Temple's bound with a proved gap for a 12-site piece of the triangular lattice in the Hubbard model

The sites, with one orbital each, lie on a triangular grid:

 1
   2   3   4   5   6
 7   8   9  10  11
              12

The 20 nearest-neighbour bonds are 1–2–3–4–5–6, 7–8–9–10–11–12, 2–7, 2–8, 3–8, 3–9, 4–9, 4–10, 5–10, 5–11, 6–11 and 10–12. The Hamiltonian is H = −t Σ hᵢⱼ + U Σ nᵢ↑nᵢ↓, where hᵢⱼ = Σσ (c†ᵢσ cⱼσ + h.c.) hops along a bond. Here t = 1 and U = 2, so energies are in units of t.

With six electrons and total spin 0, this finite lattice model has 15,730 multiplets, with energies E₀ ≤ E₁ ≤ …. We bound E₀ from both sides, using only products of the Hamiltonian with vectors.

Bounds are rounded outwards: lower ones (including Temple's ρ) down, and upper ones (the mean energies) up. Differences and percentages come from the printed numbers.

Temple's inequality says that a state with mean energy m and variance σ² gives E₀ ≥ m − σ²/(ρ − m), provided that m < ρ ≤ E₁. It follows from ⟨(H − E₀)(H − ρ)⟩ ≥ 0. A Ritz value for E₁ is an upper bound, so it can't serve as ρ. But the repulsion is positive, so no level Eⱼ falls as U grows, and at U = 0 all are known. The one-electron levels are −3.77341, −2.86535, −1.44076, −0.64915, −0.34844, 0.12093, 0.60529, 1.19913, 1.44790, 1.56501, 2.03044 and 2.10840. Listing their occupations from the lowest up, the free singlets begin:

level | occupations | energy
E₀ | 222 | −16.15904
E₁ | 2211 | −15.36743
E₂ | 22101 | −15.06672
E₃ | 221001 | −14.59735
E₄ | 2202 | −14.57582
E₅ | 22011 | −14.27511

The free E₁ gives ρ = −15.368, but at U = 2 the best trial state has m = −14.801517, which is above it. So start from E₅ ≥ −14.276 and raise U in steps, with the start and the steps planned from the numerical low spectrum up to the final U. Eⱼ ≥ x means that at most j levels lie below x, so finding i of them in a window under x leaves at most j − i below the window, there and at all larger U. Residuals verify each value to 10⁻⁴ (0.3 s in all, without the planning).

U | known | eigenvalues found below that | conclusion
0.3 | E₅ ≥ −14.276 | −14.3008, −14.34891 | E₃ ≥ −14.350
0.95 | E₃ ≥ −14.350 | −14.3825 | E₂ ≥ −14.383
1.45 | E₂ ≥ −14.383 | −14.3966 | E₁ ≥ −14.397

So ρ = −14.397 is valid at U = 2, whereas such a chain from E₂ or E₃ is estimated to end near −15.11 or −14.64. The trial states are Lanczos vectors grown from the free ground singlet, which has Σ⟨nᵢ↑nᵢ↓⟩ = 0.010 + 0.140 + 0.067 + 0.096 + 0.052 + 0.036 + 0.053 + 0.072 + 0.104 + 0.069 + 0.117 + 0.013 = 0.829, and so m ≈ −16.15904 + 2×0.829. The tridiagonal matrix begins with −14.50, −6.32, −4.22, −1.79, −1.12 on its diagonal and 1.48, 2.89, 5.69, 6.06 beside it. Lehmann's bound is Temple's for the vector of the same Krylov space that makes it highest. Widths are shares of the 0.301 that m gains in all.

Lanczos steps | m ≥ E₀ | σ² | ρ − m | Temple | width | Lehmann | width
0 | −14.5007 | 2.187 | 0.1037 | −35.6 | 7010% | −35.6 | 7010%
1 | −14.759 | 0.249 | 0.362 | −15.45 | 230% | −15.39 | 210%
2 | −14.785 | 0.0865 | 0.388 | −15.01 | 75% | −14.95 | 55%
3 | −14.79475 | 0.03392 | 0.39775 | −14.881 | 29% | −14.849 | 18%
4 | −14.798 | 0.0196 | 0.401 | −14.847 | 16% | −14.823 | 8.3%
6 | −14.80068 | 0.00390 | 0.40368 | −14.8104 | 3.2% | −14.8056 | 1.6%
8 | −14.80127 | 0.00109 | 0.40427 | −14.8040 | 0.91% | −14.8025 | 0.41%
10 | −14.801452 | 0.000331 | 0.404452 | −14.80228 | 0.28% | −14.80179 | 0.11%
12 | −14.801504 | 0.000080 | 0.404504 | −14.80171 | 0.068% | −14.801592 | 0.029%
15 | −14.801517 | 0.0000070 | 0.404517 | −14.801535 | 0.0060% | −14.801527 | 0.0033%

Taking E₀ ≈ −14.801517, after two steps the upper bound is off by 0.017 and Temple's by 0.21. The inequality allows the admixed states to sit at ρ, 0.405 above E₀, while their typical excitation energy σ²/(m − E₀) is 0.0865/0.017 ≈ 5.1. The numerical E₁ ≈ −14.101 in place of ρ would narrow Temple's last bracket by a factor of 1.73. Temple's last bound is −14.801535, and Lehmann's best gives −14.801527 ≤ E₀ ≤ −14.801517. This singlet is nondegenerate, with the next at least 0.404517 higher.